Young-diagram inequalities for an SU(3) strip with three sites, one triangle and one square per cell

For each n ∈ ℤ, the sites aₙ, bₙ and cₙ have three states (colours), P swaps two sites, and

H = Σₙ [2 [P(aₙ, bₙ) + P(aₙ, aₙ₊₁) + P(bₙ, aₙ₊₁) + P(cₙ, bₙ₊₁)] + P(aₙ, cₙ)].

Bound the ground-state energy per cell, e, in exact rationals.

Bounds and percentage ranges are rounded outwards (lower ends down, upper ends up), but values after ≈ are rounded to the nearest. The gap and percentages come from the printed bounds.

Averaged over n, let x = ⟨P(aₙ, bₙ)⟩, y = ⟨P(aₙ, cₙ)⟩, z = ⟨P(aₙ, aₙ₊₁)⟩, u = ⟨P(bₙ, aₙ₊₁)⟩ and v = ⟨P(cₙ, bₙ₊₁)⟩, so that e = 2x + y + 2z + 2u + 2v. A block here is two groups of sites, with one coupling inside each and one between them. The sum P(A) of all swaps in a group equals Σ(column − row) over the boxes of its Young diagram, which has at most three rows and is written by row lengths. The swaps across are P(A; B) = P(A ∪ B) − P(A) − P(B), and α⊗β → γ gives the diagrams of A, B and A ∪ B. A block's lowest level is a linear inequality on the means, and a linear program combines these.

Single bonds give x ≥ −1, y ≥ −1, z ≥ −1, u ≥ −1 and v ≥ −1, so e ≥ −2 − 1 − 2 − 2 − 2 = −9. Such blocks of three gain nothing in x, y, z, u and v alone.

Blocks of four sites:
- P(a₁, b₂; c₁, a₂) is least for [11]⊗[2] → [211], at −2 + 1 − 1 = −2, tied with [2]⊗[11] → [211] and [2]⊗[2] → [22], so x + y + z + v ≥ −2 (the last optimum had −4).
- P(c₁, a₂, a₃; b₂) is least for [21]⊗[1] → [211], at −2 − 0 = −2, so x + u + v ≥ −2 (was −3).
- P(a₁, b₁, a₃; a₂) is least for [21]⊗[1] → [211], at −2 − 0 = −2, so 2z + u ≥ −2 (was −3).
Then e = (x + y + z + v) + (x + u + v) + (1/2)(2z + u) + (1/2)u ≥ −2 − 2 − 1 − 1/2 = −11/2 = −5.5. An optimal point is x = 0, y = −1/2, z = −1/2, u = −1, v = −1.

Blocks of five sites:
- P(a₁, b₁, b₂, a₃; a₂) is least for [22]⊗[1] → [221], at −2 − 0 = −2, tied with [31]⊗[1] → [311], so x + 2z + u ≥ −2.
- P(a₁, b₁, c₂, a₃; a₂) is least for [22]⊗[1] → [221], at −2 − 0 = −2, tied with [31]⊗[1] → [311], so y + 2z + u ≥ −2 (was −5/2).
Then e = (1/2)(x + y + z + v) + (1/4)(x + 2z + u) + (5/4)(x + u + v) + (1/2)(y + 2z + u) + (1/4)v ≥ −1 − 1/2 − 5/2 − 1 − 1/4 = −21/4 = −5.25. An optimal point is x = −1/4, y = −1/4, z = −1/2, u = −3/4, v = −1.

Blocks of six sites:
- P(a₁, b₁, b₂, c₂, a₃; a₂) is least for [32]⊗[1] → [321], at 0 − 2 = −2, tied with [41]⊗[1] → [411], so x + y + 2z + u ≥ −2 (was −9/4).
Then e = (x + y + 2z + u) + (x + u + v) + v ≥ −2 − 2 − 1 = −5. An optimal point is x = −1/2, y = 0, z = −1/2, u = −1/2, v = −1.

Bring in the uncoupled p = ⟨P(cₙ, aₙ₊₁)⟩ and q = ⟨P(cₙ, aₙ₊₂)⟩, which must cancel in the end:
- P(c₁, a₂, b₂, b₃, c₃; a₃) is least for [32]⊗[1] → [321], at 0 − 2 = −2, tied with [41]⊗[1] → [411], so x + y + z + u + q ≥ −2.
- P(c₁, a₂, b₂, a₃) is least in [211], at −1 − 2 + 1 = −2, so x + z + u + v + p + q ≥ −2.
- 2P(c₁, a₂; b₂) − P(c₁, a₂) is least for [11]⊗[1] → [111], at 2(−3 + 1) − (−1) = −3, tied with [2]⊗[1] → [21], so 2x + 2v − p ≥ −3.
- 2P(c₁, a₃; b₂) − P(c₁, a₃) is least for [11]⊗[1] → [111], at 2(−3 + 1) − (−1) = −3, tied with [2]⊗[1] → [21], so 2u + 2v − q ≥ −3.
Then e = (7/10)(x + y + 2z + u) + (1/10)(x + y + z + u + q) + (1/5)(x + y + z + v) + (3/10)(x + z + u + v + p + q) + (1/10)(x + u + v) + (3/10)(2x + 2v − p) + (2/5)(2u + 2v − q) ≥ −7/5 − 1/5 − 2/5 − 3/5 − 1/5 − 9/10 − 6/5 = −49/10 = −4.9. An optimal point is x = −2/5, y = −1/2, z = −1/5, u = −7/10, v = −9/10, p = 2/5, q = −1/5.

All two-group blocks of up to six among seven consecutive sites (ordered a₁, b₁, c₁, a₂, …), with 18 unknowns, give e ≥ −4.8946 from 11 inequalities, a separate certificate that is not printed. The uncoupled p and q were picked with hindsight, by trying subsets of the means in this program's certificate.

From above, take products of antisymmetrized blocks. A swap is −1 inside one, and between blocks its mean is the chance of equal colours. Periods of 1, 2, 3 and 4 cells were searched.
- Single sites, repeated every two cells: give colour 1 to a₁, c₂, colour 2 to b₁, b₂ and colour 3 to c₁, a₂. Then x = 0, y = 0, z = 0, u = 0 and v = 0, so e ≤ 0.
- Pairs, repeated every two cells: antisymmetrize b₁a₂ in colours {1, 2} and c₁b₂ in colours {1, 2}; give colour 3 to a₁, c₂. Then x = (0 + 1/2)/2 = 1/4, y = 0, z = 0, u = (−1 + 0)/2 = −1/2 and v = (−1 + 0)/2 = −1/2, so e ≤ −3/2 = −1.5.
- Up to three sites, repeated every cell: antisymmetrize c₁a₂b₂ in a singlet. Then x = −1, y = 1/3, z = 1/3, u = 1/3 and v = −1, so e ≤ −7/3 ≈ −2.3333.

Numerically, weighted clusters of 9 sites certify e ≥ −4.140 (1 s for the best cluster tried), and a matrix-product state of bond dimension 32 certifies e ≤ −3.874 (3 s). The gap between the rational bounds −4.8946 (from all two-group blocks) and −7/3 is 2.56, about 37% of the best upper bound's depth below the infinite-temperature energy of 3. By the numerical bounds, the rational lower bound's own error is 29 to 40% of that gap.

The matrix-product state has x = −0.2495, y = −0.1724, z = −0.3064, u = −0.6112, v = −0.6840, p = 0.9274 and q = −0.1075 (uncertified). Its excess over −49/10, which includes its own error, is the sum of each inequality's slack times its multiplier:

inequality | slack | multiplier | product
x + y + 2z + u ≥ −2 | 0.3541 | 7/10 | 0.2479
x + y + z + u + q ≥ −2 | 0.5530 | 1/10 | 0.0553
x + y + z + v ≥ −2 | 0.5877 | 1/5 | 0.1175
x + z + u + v + p + q ≥ −2 | 0.9688 | 3/10 | 0.2906
x + u + v ≥ −2 | 0.4553 | 1/10 | 0.0455
2x + 2v − p ≥ −3 | 0.2056 | 3/10 | 0.0617
2u + 2v − q ≥ −3 | 0.5171 | 2/5 | 0.2068

These products, from the rounded means, add up to 1.0253.

With coupling J on the x, z, u and v bonds, e = Jx + y + Jz + Ju + Jv. Leaving out the uncoupled pairs, the inequalities above give:

J | optimal x, y, z, u, v | e ≥
0 to 2 | 0, −1, 0, −1, −1 | −1 − 2J
2 to 4 | −1/2, 0, −1/2, −1/2, −1 | −(5/2)J